Moment hierarchy for a Kitaev–Heisenberg–Γ-type model on a planar tiling (4.7²; 7³), K = (−1, −1, −1, −1, −1), J = −0.1, Γ = 1

Spins 1/2 with Pauli matrices σ = (X, Y, Z) sit on an infinite planar tiling with the polygons (4.7²; 7³) around its vertices. Its 2D cell has twelve sites (A1 to A4, B1 to B4, C1 to C4), and B3(0,1) is B3 shifted by (0,1) cells. Each cell's 18 bonds form five symmetry classes:
class 1, K₁ = −1: x-bonds A1–B1, A4–B3(0,1); y-bonds A2–B2, A3–B4 (making dimers)
class 2, K₂ = −1: x-bonds B2–C4(1,−1), B4–C2(−1,0); y-bonds B1–C3, B3–C1 (making dimers)
class 3, K₃ = −1: z-bonds A1–C1, A2–C2, A3–C4, A4–C3 (making dimers)
class 4, K₄ = −1: x-bonds A2–C1, A3–C3; y-bonds A1–C2, A4–C4 (making dimers)
class 5, K₅ = −1: z-bonds B1–B2(0,1), B3–B4 (making dimers)
H = Σ K σᵞᵢσᵞⱼ + J Σ σᵢ·σⱼ + Γ Σ (σᵅᵢσᵝⱼ + σᵝᵢσᵅⱼ) counts each bond once, with J = −0.1 and Γ = 1. Here γ is the bond's own axis, and α and β are the other two. Bound the ground-state energy per site, e.

Bounds and proved ranges are rounded outwards (lower ends down, upper ends up). Gaps and percentages come from the printed numbers.

Let k₁, k₂, k₃, k₄, k₅ be the means of ⟨σᵞσᵞ⟩ over each class, c₁, c₂, c₃, c₄, c₅ those of ⟨σ·σ⟩ over each class and g₁, g₂, g₃, g₄, g₅ those of ⟨σᵅσᵝ + σᵝσᵅ⟩ over each class. Then e = −(1/3)k₁ − (1/3)k₂ − (1/3)k₃ − (1/3)k₄ − (1/6)k₅ − (1/30)c₁ − (1/30)c₂ − (1/30)c₃ − (1/30)c₄ − (1/60)c₅ + (1/3)g₁ + (1/3)g₂ + (1/3)g₃ + (1/3)g₄ + (1/6)g₅. A symmetry that permutes the bonds' axes permutes X, Y and Z with them, by a rotation that includes time reversal if the permutation is odd. One bond is diagonal in Bell states, with levels 1.3, 0.9, −3.1, 0.9. Term by term, e ≥ −(3/2) × 3.1 = −4.6500.

Any state bounds e from above. These repeat a unit along the given cell vectors, perhaps with commuting or disjoint gates on top, so that interval arithmetic can evaluate them on the infinite lattice.
optimized unit | repeated by | e ≤
24 unentangled spins | (1,1) (1,−1) | −1.3492
24 spins with 36 commuting gates exp(−iθSᶻSᶻ), one a bond, in local axes | (1,1) (1,−1) | −1.9270
one 13-site and one 11-site cluster | (1,0) (0,2) | −1.8972
one 12-site cluster joined by three 4-site gates | (1,0) (0,1) | −2.0211

The matrix ⟨P†Q⟩ over any list of operators is positive semidefinite in every state. A ground state averaged over symmetries keeps its energy, so entries can be equated under translations and 4 point operations, and many vanish or coincide by spin symmetries and time reversal. Optimizing over the remaining entries, or moments, is a semidefinite program, whose dual certificate is verified in interval arithmetic. Lists are centred on A1, B1 and C1, with 1 included, and reach is the sum of an operator's sites' distances from the centre, in bonds. For example, with A1, B1, C1, C2 as sites 0 to 3, the matrix's real part includes
P \ Q | X₀ | X₁ | X₂ | iZ₀Y₃ | iZ₀Z₁
X₀ | 1 | k₁ | ⟨X₀X₂⟩ | k₄ | ⟨Y₀Z₁⟩
X₁ | k₁ | 1 | ⟨X₁X₂⟩ | 0 | ⟨Z₀Y₁⟩
X₂ | ⟨X₀X₂⟩ | ⟨X₁X₂⟩ | 1 | 0 | 0
iZ₀Y₃ | k₄ | 0 | 0 | 1 | ⟨Z₁Y₃⟩
iZ₀Z₁ | ⟨Y₀Z₁⟩ | ⟨Z₀Y₁⟩ | 0 | ⟨Z₁Y₃⟩ | 1

rung | operators added (how many at each centre) | moments | e ≥ | relative gap to −2.0211 | seconds
1 | X, Y, Z to reach 1 (12+12+12); H's own bond strings to reach 1 (15+15+15) | 117 | −2.6097 | 29% | 0.1
2 | X, Y, Z to reach 3 (54+60+54) | 870 | −2.5635 | 27% | 0.6
3 | other Pauli strings on bonds to reach 1 (12+12+12) | 870 | −2.3837 | 18% | 0.6
4 | X, Y, Z to reach 5 (138+138+138); other Pauli strings on bonds to reach 3 (36+36+36) | 3688 | −2.3547 | 17% | 15

Starting from rung 3's −2.3837, each group of operators is either dropped or extended by one shell, and the extensions' gains were used to choose rung 4:
operators | e ≥ if dropped | next reach (how many) | moments | e ≥ if extended
X, Y, Z | −2.6088 | 4 (93+90+93) | 1494 | −2.3633
H's own bond strings | −2.5553 | 3 (45+45+45) | 2688 | −2.3769
other Pauli strings on bonds | −2.5635 | 3 (36+36+36) | 2278 | −2.3707
Dropping X, Y, Z costs most, 0.2251 or 62% of that rung's gap. Of the extensions that were run, that of X, Y, Z gains most, 0.0204 or 5.6% of that rung's gap.

Rung 4 raises the −4.6500 found by hand to −2.3547, with a separate certificate that isn't printed. So −2.3547 ≤ e ≤ −2.0211, which is 0.6719 to 1.0055 below the unentangled state's −1.3492. Diagonalizing 12 sites with periods (1,0) (0,1) gives an uncertified −2.1131. Minimizing and maximizing a mean under rung 3 and e ≤ −2.0211 bounds it too.
symmetry-averaged mean | rung 4, uncertified | best trial state | proved range
k₁ | 0.517 | 0.562 | −0.259 to 0.921
k₂ | 0.518 | 0.500 | −0.260 to 0.922
k₃ | 0.469 | 0.119 | not run
k₄ | 0.559 | 0.536 | not run
k₅ | 0.504 | 0.318 | not run
c₁ | 0.530 | 0.609 | not run
c₂ | 0.533 | 0.567 | not run
c₃ | 0.483 | 0.088 | not run
c₄ | 0.581 | 0.723 | not run
c₅ | 0.516 | 0.138 | not run
g₁ | −1.048 | −0.853 | not run
g₂ | −1.048 | −0.950 | not run
g₃ | −1.022 | −0.711 | not run
g₄ | −0.911 | −1.024 | not run
g₅ | −0.964 | −0.890 | −1.882 to 1.082

At other values of Γ, rung 3 and a state with commuting gates, its repeating unit and angles chosen afresh for each row, give these bounds, beside some of the rung's uncertified means:
Γ | e ≥ | e ≤ | relative gap | g₁ | g₂ | g₃ | g₄ | g₅
0.25 | −1.2693 | −1.0146 | 25% | −1.00 | −0.99 | −1.03 | −0.78 | −0.96
0.5 | −1.6333 | −1.3281 | 23% | −1.03 | −1.03 | −1.04 | −0.85 | −0.97
0.75 | −2.0060 | −1.6250 | 23% | −1.05 | −1.04 | −1.04 | −0.89 | −0.98
1.25 | −2.7651 | −2.2232 | 24% | −1.06 | −1.06 | −1.03 | −0.94 | −0.99
1.5 | −3.1490 | −2.5451 | 24% | −1.06 | −1.06 | −1.03 | −0.96 | −1.00
2 | −3.9220 | −3.1933 | 23% | −1.07 | −1.07 | −1.03 | −0.99 | −1.01